A spin-1 Coulomb problem with Weyl spin–orbit coupling, in a Zeeman field

In effective atomic units, H = ½p² + 0.4S·p − ½S_z − 1/r, with spin-1 matrices S. Enclose E, the lowest level with J_z = L_z + S_z = 1, in the 3D continuum.

Bounds are rounded outwards (lower ones down, upper ones up), and each ε up to which W ≥ 0 is proved is rounded down. Gaps and percentages come from the printed numbers.

Without the attraction, H₀ has the lowest band ½p² − √((0.4p_x)² + (0.4p_y)² + (0.4p_z − 0.5)²). At its minimum the spin lies along the field, and the energy is E₀ = −0.4²/2 − 0.5 = −0.58.

Absorbing the coupling into a matrix gauge field costs at most (0.16 + 0.16)/2, so the diamagnetic inequality gives E ≥ −0.5 − 0.16 − 0.5 = −1.16. Giving 0.355p² to the attraction puts its lowest level in this sector, n = 1, at −0.5/0.71. Then the band of H₀ − 0.355p² starts at −0.4²/0.58 − 0.5 = −45/58. Together, E ≥ −1.4801. From above, the trial function e^(−λr) with nℓ, m, spin = 1s, 0, +1 has ⟨H⟩ = 0.5λ² − λ − 0.5, and λ = 1 gives E ≤ −1.

To prove E ≥ ε, show that H − ε has no negative eigenvalue. For a share t of the kinetic energy, write H − ε = [t(p² + λ²)/2 − 1/r] + W. The bracket is diagonal in the Sturmians, which are Coulomb functions with the common exponent λ and ⟨1/r⟩ = 1, here times i^ℓ. Its entries are tλn − 1, with n = radial nodes + ℓ + 1, so only the first few are negative. If W ≥ 0, then W ≥ WP(PWP)⁻¹PW for any projector P (Aronszajn), and with P on a few Sturmians that leaves a finite matrix. For one function φ, with w = ⟨s, Wφ⟩ on each Sturmian s, the determinant changes sign, so that one negative eigenvalue is lifted, if ⟨φ, Wφ⟩ + Σw²/(tλn − 1) < 0. Sturmians left out of a table have w = 0.

Take t = 0.64, λ = 1.2 and ε = −1.187. Then the band of H₀ − 0.32p² starts at −0.4²/0.72 − 0.5 = −13/18. That is at least ε + tλ²/2 = −0.7262, so W ≥ 0. For the single Sturmian φ with nℓ, m, spin = 1s, 0, +1,
  Wφ = [0.432/r + 0.467 + 0.4S·p − ½S_z]φ.
The table has each operator's element between s and φ at λ = 1. By scaling, w is their sum with the weights 0.467/1.2 ≈ 0.38917, 0.4 and −0.5/1.2 ≈ −0.41667, plus 0.432 for s = φ.
s (nℓ, m, spin) | overlap | S·p | S_z | w | tλn − 1 | w²/(tλn − 1)
1s, 0, +1 | 1 | 0 | 1 | 0.40450 | −0.232 | −0.70526
2s, 0, +1 | −√2/2 | 0 | −√2/2 | 0.019445 | 0.536 | 7.05e-4
2p, 1, 0 | 0 | −√2/2 | 0 | −0.28284 | 0.536 | 0.14925
2p, 0, +1 | 0 | √2/2 | 0 | 0.28284 | 0.536 | 0.14925
The last column and ⟨φ, Wφ⟩ = 0.40450 add up to −0.0016 < 0. That lifts the bracket's only negative entry, so E ≥ −1.187.

A mixture φ = Σ c·s does better, at t = 0.65, λ = 1.1 and ε = −1.129. Then the band of H₀ − 0.325p² starts at −0.4²/0.7 − 0.5 = −51/70. That covers ε + tλ²/2 = −0.73575. With ⟨X⟩ for ⟨s, Xφ⟩ at λ = 1.1,
  w = ⟨s, Wφ⟩ = 0.385·n·c + 0.524⟨1⟩ + 0.4⟨S·p⟩ − 0.5⟨S_z⟩.
s (nℓ, m, spin) | c | ⟨1⟩ | ⟨S·p⟩ | ⟨S_z⟩ | w | tλn − 1 | w²/(tλn − 1)
1s, 0, +1 | 15 | 13.64 | −3.536 | 13.64 | 4.688 | −0.285 | −77.11
2s, 0, +1 | 0 | −9.642 | 0 | −9.642 | −0.2314 | 0.43 | 0.12
2p, 1, 0 | 2 | 3.63636 | −10.6066 | 0 | −0.7972 | 0.43 | 1.478
2p, 0, +1 | −3 | −5.4545 | 10.607 | −5.4545 | 1.802 | 0.43 | 7.552
3s, 0, +1 | 0 | 0 | 2.041 | 0 | 0.8164 | 1.145 | 0.58
3p, 1, 0 | 0 | −1.8182 | 0 | 0 | −0.9527 | 1.145 | 0.7927
3p, 0, +1 | 0 | 2.727 | 0 | 2.727 | 0.06545 | 1.145 | 0.0037
3d, 2, −1 | 0 | 0 | −2.828 | 0 | −1.131 | 1.145 | 1.117
3d, 1, 0 | 0 | 0 | 3.000 | 0 | 1.200 | 1.145 | 1.258
3d, 0, +1 | 0 | 0 | −2.3094 | 0 | −0.9238 | 1.145 | 0.7453
Here Σ cw = 63.32 and the last column sums to −63.46. Their total is negative, so E ≥ −1.129.

Now P takes all Sturmians with n ≤ N. The upper bound is Rayleigh–Ritz's in the same shells, with its own λ, and both are checked in interval arithmetic.
N | functions | λ | t | lower | upper | gap/binding | seconds, given λ
1 | 1 | 1.2 | 0.64 | −1.187 | −1.00 | 0.35 | 0.009
2 | 4 | 1.2 | 0.59 | −1.1270 | −1.1098 | 0.032 | 0.009
3 | 10 | 1.2 | 0.58 | −1.11947 | −1.11867 | 0.0015 | 0.009
5 | 31 | 1.2 | 0.58 | −1.11909649 | −1.11909520 | 2.4e-6 | 0.01
7 | 64 | 1.2 | 0.58 | −1.1190960274 | −1.1190960253 | 3.9e-9 | 0.01
The binding energy obeys 0.5390960253 ≤ E₀ − E ≤ 0.5390960274, and relative gaps use its lower end. The earlier lower bounds fall short of the best upper one by 7.6% (diamagnetic inequality), 67% (shared kinetic energy), 13% (one-function projection) and 1.8% (mixture).

Perturbation theory from −1/2 adds −0.5 at first order, and −0.16 (ℓ = 1) at second order. Its total, −1.1600, is below the best lower bound by 7.6% of the binding energy.

At N = 3 and λ = 1.2, a small t leaves more Sturmians with tλn < 1, and a large t makes W ≥ 0 fail sooner:
t | 1/(tλ) | W ≥ 0 is proved up to ε = | lower
0.06 | 13.9 | −0.6284 | none found
0.1 | 8.33 | −0.6609 | none found
0.3 | 2.78 | −0.8303 | −1.1225
0.58 | 1.44 | −1.1081 | −1.11947
0.79 | 1.05 | −1.4498 | −1.450

The best Ritz function's moments (uncertified), with the first trial's in brackets, are ⟨1/r⟩ ≈ 1.04 (1.00), ⟨r⟩ ≈ 1.43 (1.50), ⟨S·p⟩ ≈ −0.585 (0) and ⟨S_z⟩ ≈ 0.967 (1.00). The weights of ℓ = 0, 1 and 2 are 0.8491, 0.1440 and 0.0068, with the rest at higher ℓ.

Other levels, bounded the same way:
sector | level | lower | upper | level − E ≥ | ≤
J_z = 0 | 1 | −0.78595 | −0.78594 | 0.33314 | 0.33316
J_z = 2 | 1 | −0.72858 | −0.72857 | 0.39051 | 0.39053
J_z = −1 | 1 | −0.65293 | −0.65292 | 0.46616 | 0.46618

Varying the Zeeman field:
Zeeman field | E₀ | binding at least | at most
0 | −0.08 | 0.56964 | 0.56965
0.25 | −0.33 | 0.54971 | 0.54972
0.5 | −0.58 | 0.53909 | 0.53910
1 | −1.08 | 0.52769 | 0.52770
2 | −2.08 | 0.51771 | 0.51773